Where Temple's bound loses for ¹A₁, ³A₁ and ³E in BeH₃⁵⁺ (regular tetrahedron, R = 2.5 bohr)

Two electrons move in the continuum around fixed nuclei: Be, H(1), H(2) and H(3) form a regular tetrahedron of edge R, where R = 2.5. In atomic units Ĥ = h₁ + h₂ + 1/r₁₂, with h = −∇²/2 − 4/r_Be − 1/r_H(1) − 1/r_H(2) − 1/r_H(3). Energies omit the nuclear repulsion, 3·1/2.5 + 3·4/2.5 = 6. The point group is C3v, with Be at (0, 0, 0.87), H(1) at (1.44, 0, −1.17), H(2) at (−0.72, 1.25, −1.17) and H(3) at (−0.72, −1.25, −1.17). In each of the sectors ¹A₁ (totally symmetric), ³A₁ and ³E (transforming like x), the levels are E₀ ≤ E₁ ≤ …, with each multiplet counted once. How is a trial function's residual spread over kinetic energy, and what does weighting it gain?

Bounds are rounded outwards (lower ones and ρ down, upper ones up), and gaps and percentages come from the printed numbers. Gaps, w and w·m are rounded up, and shares of ‖r‖² down.

Certified lower bounds on the levels of h include −9.203 (1a₁), −3.625 (2a₁), −3.225 (1e), −2.961 (3a₁), −2.616 (4a₁), −2.522 (2e) and −2.009 (3e). Their sums bound the levels of Ĥ, as the repulsion is positive. Bazley's projection, 1/r₁₂ ≥ (Q r₁₂ Q)⁻¹ with Q spanned by the pairs of 34 orbitals, restores part of it:

sector | some low configurations without repulsion | Bazley's E₀ ≥ | Bazley's E₁ ≥
¹A₁ | (1a₁)² −18.406, 1a₁ 2a₁ −12.828, 1a₁ 3a₁ −12.164 | −16.283 | −12.126
³A₁ | 1a₁ 2a₁ −12.828, 1a₁ 3a₁ −12.164, 1a₁ 4a₁ −11.819 | −12.168 | −11.392
³E | 1a₁ 1e −12.428, 1a₁ 2e −11.725, 1a₁ 3e −11.212 | −11.682 | −11.192

For a normalized ψ of K symmetrized correlated Gaussians, λ = ⟨Ĥ⟩ is an upper bound and r = (Ĥ − λ)ψ is the residual. If λ < ρ ≤ E₁, then (Ĥ − E₀)(Ĥ − ρ) ≥ 0, which gives Temple's E₀ ≥ λ − ‖r‖²/(ρ − λ). Even with half its kinetic energy, h is certified to stay above −19.7. So with T the electrons' kinetic energy and any s > 0, Ĥ + c ≥ (T + s)/2 for c = 39.4 + s/2. Dividing the product by Ĥ + c discounts the residual's short wavelengths, and gives the weighted bound E₀ ≥ λ − μ(ρ + c)/(ρ − λ) for a certified μ ≥ 2⟨r|(T + s)⁻¹|r⟩. Both norms are rounded up far enough to cover the rounding of λ.

Both norms come from m(t) = ⟨r|exp(−tT)|r⟩, in which kinetic energies above about 1/t are damped: ‖r‖² = m(0), and μ must be at least 2∫exp(−st)m(t)dt over t > 0. That integrand is convex, so trapezoids overestimate it, and any μ ≥ Σ w·m will do. The weight w is exp(−st) times the lengths of the intervals beside t, with 2/s for the unbounded one. Each sector's first table has m for several bases, and that sum for the largest, all rounded up. Its second compares some smaller bases' gaps with their error, estimated by the height δ of their λ above the best one.

¹A₁ has ρ = −12.126, s = 10 and c = 44.4:

t | m, K = 8 | m, K = 32 | m, K = 128 | w | w·m
0 | 39.5 | 6.06 | 1.02 | 5.00×10⁻⁸ | 5.10×10⁻⁸
5×10⁻⁸ | not computed | not computed | 0.250 | 2.00×10⁻⁷ | 5.00×10⁻⁸
2×10⁻⁷ | not computed | not computed | 0.0591 | 9.50×10⁻⁷ | 5.62×10⁻⁸
1×10⁻⁶ | not computed | 2.23 | 0.00728 | 4.80×10⁻⁶ | 3.50×10⁻⁸
5×10⁻⁶ | not computed | 0.638 | 0.00137 | 1.90×10⁻⁵ | 2.61×10⁻⁸
2×10⁻⁵ | 21.4 | 0.178 | 0.000458 | 9.50×10⁻⁵ | 4.36×10⁻⁸
0.0001 | 9.29 | 0.0413 | 0.000190 | 0.000480 | 9.12×10⁻⁸
0.0005 | 2.10 | 0.0109 | 8.16×10⁻⁵ | 0.00190 | 1.56×10⁻⁷
0.002 | 0.612 | 0.00308 | 3.04×10⁻⁵ | 0.00932 | 2.84×10⁻⁷
0.01 | 0.0991 | 0.000515 | 5.05×10⁻⁶ | 0.0435 | 2.20×10⁻⁷
0.05 | 0.0140 | 7.28×10⁻⁵ | 3.50×10⁻⁷ | 0.116 | 4.06×10⁻⁸
0.2 | 0.00232 | 9.84×10⁻⁶ | 3.66×10⁻⁸ | 0.0474 | 1.74×10⁻⁹

The sum is at most 1.06×10⁻⁶. With μ = 1.06×10⁻⁶ and λ = −16.05973204 the gap is 1.06×10⁻⁶·32.274/3.93373204 ≤ 0.00000870, against Temple's 1.02/3.93373204 ≤ 0.260. So E₀ ∈ [−16.05974074, −16.05973204].

K | λ | δ | ‖r‖² | μ | Temple gap/δ | weighted gap/δ
1 | −14.657 | 1.40 | 135 | 2.50 | 38 | 23
2 | −15.721 | 0.339 | 119 | 0.710 | 98 | 19
4 | −15.970 | 0.0897 | 83.2 | 0.199 | 241 | 19

³A₁ has ρ = −11.392, s = 10 and c = 44.4:

t | m, K = 8 | m, K = 32 | m, K = 128 | w | w·m
0 | 23.6 | 6.27 | 1.28 | 1.00×10⁻⁶ | 1.28×10⁻⁶
1×10⁻⁶ | not computed | not computed | 0.0922 | 5.00×10⁻⁶ | 4.61×10⁻⁷
5×10⁻⁶ | not computed | not computed | 0.0318 | 1.90×10⁻⁵ | 6.05×10⁻⁷
2×10⁻⁵ | not computed | 0.698 | 0.0106 | 9.50×10⁻⁵ | 1.01×10⁻⁶
0.0001 | 5.45 | 0.308 | 0.00315 | 0.000480 | 1.52×10⁻⁶
0.0005 | 1.40 | 0.0961 | 0.000949 | 0.00190 | 1.81×10⁻⁶
0.002 | 0.762 | 0.0339 | 0.000299 | 0.00932 | 2.79×10⁻⁶
0.01 | 0.319 | 0.00726 | 7.23×10⁻⁵ | 0.0435 | 3.15×10⁻⁶
0.05 | 0.0526 | 0.00110 | 1.52×10⁻⁵ | 0.116 | 1.77×10⁻⁶
0.2 | 0.00877 | 0.000202 | 2.96×10⁻⁶ | 0.0474 | 1.41×10⁻⁷

The sum is at most 1.46×10⁻⁵. With μ = 1.46×10⁻⁵ and λ = −12.159182 the gap is 1.46×10⁻⁵·33.008/0.767182 ≤ 0.000629, against Temple's 1.28/0.767182 ≤ 1.67. So E₀ ∈ [−12.159811, −12.159182].

K | λ | δ | ‖r‖² | μ | Temple gap/δ | weighted gap/δ
2 | −11.872 | 0.287 | 75.1 | 0.517 | 545 | 124
4 | −12.084 | 0.0752 | 35.3 | 0.0596 | 678 | 38
8 | −12.133 | 0.0262 | 23.6 | 0.0352 | 1216 | 60

³E has ρ = −11.192, s = 10 and c = 44.4:

t | m, K = 8 | m, K = 32 | m, K = 128 | w | w·m
0 | 32.7 | 7.80 | 1.32 | 1.00×10⁻⁶ | 1.32×10⁻⁶
1×10⁻⁶ | not computed | not computed | 0.0894 | 5.00×10⁻⁶ | 4.47×10⁻⁷
5×10⁻⁶ | not computed | not computed | 0.0277 | 1.90×10⁻⁵ | 5.27×10⁻⁷
2×10⁻⁵ | not computed | 1.10 | 0.0125 | 9.50×10⁻⁵ | 1.19×10⁻⁶
0.0001 | 12.9 | 0.293 | 0.00472 | 0.000480 | 2.27×10⁻⁶
0.0005 | 4.21 | 0.0926 | 0.00180 | 0.00190 | 3.42×10⁻⁶
0.002 | 1.49 | 0.0338 | 0.000784 | 0.00932 | 7.31×10⁻⁶
0.01 | 0.374 | 0.00858 | 0.000230 | 0.0435 | 1.01×10⁻⁵
0.05 | 0.0831 | 0.00167 | 4.60×10⁻⁵ | 0.116 | 5.34×10⁻⁶
0.2 | 0.0147 | 0.000297 | 7.63×10⁻⁶ | 0.0474 | 3.62×10⁻⁷

The sum is at most 3.23×10⁻⁵. With μ = 3.23×10⁻⁵ and λ = −11.66719 the gap is 3.23×10⁻⁵·33.208/0.47519 ≤ 0.00226, against Temple's 1.32/0.47519 ≤ 2.78. So E₀ ∈ [−11.66945, −11.66719].

K | λ | δ | ‖r‖² | μ | Temple gap/δ | weighted gap/δ
2 | −11.304 | 0.363 | 73.3 | 0.535 | 1803 | 437
4 | −11.541 | 0.126 | 52.3 | 0.166 | 1189 | 125
8 | −11.629 | 0.0382 | 32.7 | 0.0581 | 1959 | 116

At most 2.72 m(t) of ‖r‖² can lie at kinetic energies T < 1/t, so the rest lies higher. That share is shown for the largest basis, using a lower bound on its ‖r‖². The table also gives the factors by which the error and the two norms fall as K grows, and the enclosure's width relative to the ionization energy (the ion's ground energy, from a separate trial function, less this level's upper bound: −9.201 + 16.059 = 6.858 for ¹A₁, −9.201 + 12.159 = 2.958 for ³A₁, −9.201 + 11.667 = 2.466 for ³E).

sector | share of ‖r‖² | K | δ falls by | μ by | ‖r‖² by | width | seconds for the largest basis
¹A₁ | 1 − 2.72·0.0591/1.01 ≥ 84% at T > 5000000 | 1 → 4 | 16 | 13 | 1.6 | 0.00013% | 61
³A₁ | 1 − 2.72·0.0922/1.27 ≥ 80% at T > 1000000 | 2 → 8 | 11 | 15 | 3.2 | 0.021% | 57
³E | 1 − 2.72·0.0894/1.31 ≥ 81% at T > 1000000 | 2 → 8 | 9.5 | 9.2 | 2.2 | 0.092% | 51